Two electrons in an elliptic quantum dot

Two electrons in a trap with frequencies 1 and 1.8 have the relative Hamiltonian H = p² + ¼[x² + 3.24y²] + λ/r on ℝ², in oscillator units, with λ = 9. E₁ ≤ E₂ ≤ … are its singlet levels that are even in x and even in y.

Bounds, including ρ, are rounded outwards (lower ones down, upper ones up). Gaps come from the printed numbers.

At λ = 0, the levels (i + ½) + 1.8(j + ½), with i even and j even, begin with 1.4 at (0, 0), 3.4 at (2, 0), 5 at (0, 2), 5.4 at (4, 0), 7 at (2, 2), 7.4 at (6, 0), 8.6 at (0, 4), 9 at (4, 2), 9.4 at (8, 0) and 10.6 at (2, 4). The tangent 9/r ≥ 13.5/2.64 − 4.5r²/2.64³ takes 0.97827 off each squared trap frequency, leaving modes 0.1474 and 1.5039. So E₁ ≥ 5.939 from 5.1136 + 0.5 × 0.1474 + 0.5 × 1.5039 and E₂ ≥ 6.234 from 5.1136 + 2.5 × 0.1474 + 0.5 × 1.5039.

Trial functions are rᵏ cos lθ exp(−0.325r²), with θ the angle from the x axis and |l| ≤ k ≤ D, where the two lowest powers of l = 0 enter only as 1 + λr to keep ⟨H²⟩ finite. H sends rᵏ to (l² − k²)rᵏ⁻² + λrᵏ⁻¹ + (1.3k + 1.3)rᵏ + (0.3875 − 0.56 cos²θ)rᵏ⁺², and between l = 0, 2 and 4, cos²θ has diagonal 1/2, 1/2, 1/2 and couplings √(1/8) and 1/4.

Levels rise with λ, and if Eₙ₊₁ ≥ ρ, a state with mean η < ρ and variance σ² proves Eₙ ≥ η − σ²/(ρ − η). So start from E₁₀ ≥ 10.6, and raise λ while the Ritz value of E₉ (D = 28) stays under that.
λ | Ritz values just below η | η − σ²/(ρ − η) | from here on
2 | 7.92, 8.49, 9.65, 9.91 | 10.4385 − (2.6×10⁻¹¹)/(10.6 − 10.4385) | E₉ ≥ 10.438
3 | 7.40, 8.33, 9.02, 10.03 | 10.3592 − (7.0×10⁻¹²)/(10.438 − 10.3592) | E₈ ≥ 10.359
3.75 | 7.04, 7.81, 8.63, 9.40 | 10.3028 − (7.4×10⁻¹³)/(10.359 − 10.3028) | E₇ ≥ 10.302
5.5 | 6.78, 7.83, 8.66, 9.30 | 10.2583 − (3.7×10⁻¹²)/(10.302 − 10.2583) | E₆ ≥ 10.258
7.75 | 6.27, 7.82, 8.81, 9.61 | 10.1423 − (8.8×10⁻¹³)/(10.258 − 10.1423) | E₅ ≥ 10.142
9 | 6.76, 8.35, 9.34 | 10.0977 − (4.0×10⁻¹³)/(10.142 − 10.0977) | E₄ ≥ 10.097

At λ = 9, take ρ = 10.097. On the lowest three Ritz vectors, each negative eigenvalue μ of H − ρ against (H − ρ)² gives one of Lehmann's lower bounds ρ + 1/μ, from E₃ down. E₁'s gap is relative to its Coulomb shift 5.36.
D | functions | E₃ | E₂ | E₁ | σ² for E₁ | gap | time
4 | 8 | [8.64, 9.79] | [6.82, 8.80] | [2.63, 6.84] | 0.35 | 79% | 9 ms
6 | 15 | [8.95, 9.43] | [8.02, 8.43] | [6.749, 6.768] | 0.042 | 0.35% | 10 ms
8 | 24 | [9.23, 9.36] | [8.316, 8.358] | [6.7605, 6.7616] | 0.0032 | 0.021% | 10 ms
12 | 48 | [9.3420, 9.3436] | [8.34906, 8.34931] | [6.7612354, 6.7612383] | 9.4×10⁻⁶ | 5.4×10⁻⁵% | 30 ms
16 | 80 | [9.3434139, 9.3434203] | [8.34926833, 8.34926908] | [6.761237573, 6.761237580] | 1.7×10⁻⁸ | 1.3×10⁻⁷% | 40 ms
Neither 3.4 nor 6.234 could have served as Temple's ρ for E₁. E₁'s trial state has weights 0.5359, 0.4076, 0.0522, 0.0040, 0.0002 in l = 0, 2, 4, 6, 8, and under 0.0001 in each other l.